Ground state of 5 logarithmic charges on the half-line x > 0 beside 1 fixed charge

5 classical unit charges move on the half-line x > 0, with the pair energy −ln|x − x′|. Each also has the energy U(x) = (1/2)x − 3 ln|x|, from a uniform field and a charge 3 fixed at 0. Find the lowest energy E₀, and how close small clusters come to it from below.

Bounds are rounded outwards (lower ones down, upper ones up). Gaps come from the printed bounds.

With the order fixed, every term is convex, so the energy lies above its tangent plane and a stationary point is that sector's minimum. Following Stieltjes, let y = Π(x − x_i). The force on x_i from the other mobile charges is y″/(2y′), and must equal U′ = 1/2 − 3/x. So xy″ + (−x + 6)y′ vanishes at all 5 zeros of y, and is a multiple of y. The leading power fixes the factor as −5.

The operator acts as x ↦ −x + 6, x² ↦ −2x² + 14x, x³ ↦ −3x³ + 24x², x⁴ ↦ −4x⁴ + 36x³, x⁵ ↦ −5x⁵ + 50x⁴. Matching powers from the top, each coefficient is the one before times −50, −18, −8, −7/2, −6/5, so y is proportional to the Laguerre polynomial x⁵ − 50x⁴ + 900x³ − 7200x² + 25200x − 30240, with zeros at 2.511, 5.116, 8.636, 13.417, 20.32.

The energy needs only symmetric functions. The discriminant Π(x_i − x_j)² is 2²⁰·3⁹·5⁹·7, while |y(0)| = 2⁵·3³·5·7 and Σx = 50. So
E₀ = 25 − 25 ln 2 − 13.5 ln 3 − 7.5 ln 5 − 3.5 ln 7,
which lies between −26.041416 and −26.041415.

Cluster bounds, for comparison. Averaging over all subsets of m charges, E is 20/(m(m − 1)) times the mean energy of a subset in the weaker field tU, with t = (m − 1)/4. The same equation gives a subset's minimum. The last column is the gap per pair, relative to the unit coupling.
m | t | polynomial | best positions | minimum | factor | lower bound | gap
2 | 1/4 | x² − 20x + 60 | 3.675, 16.325 | −3.10835 | 10 | −31.084 | 50%
3 | 1/2 | x³ − 30x² + 240x − 480 | 3.035, 8.623, 18.342 | −8.48377 | 10/3 | −28.280 | 22%
4 | 3/4 | 9x⁴ − 360x³ + 4680x² − 22880x + 34320 | 2.711, 6.261, 11.508, 19.52 | −16.14036 | 5/3 | −26.901 | 8.6%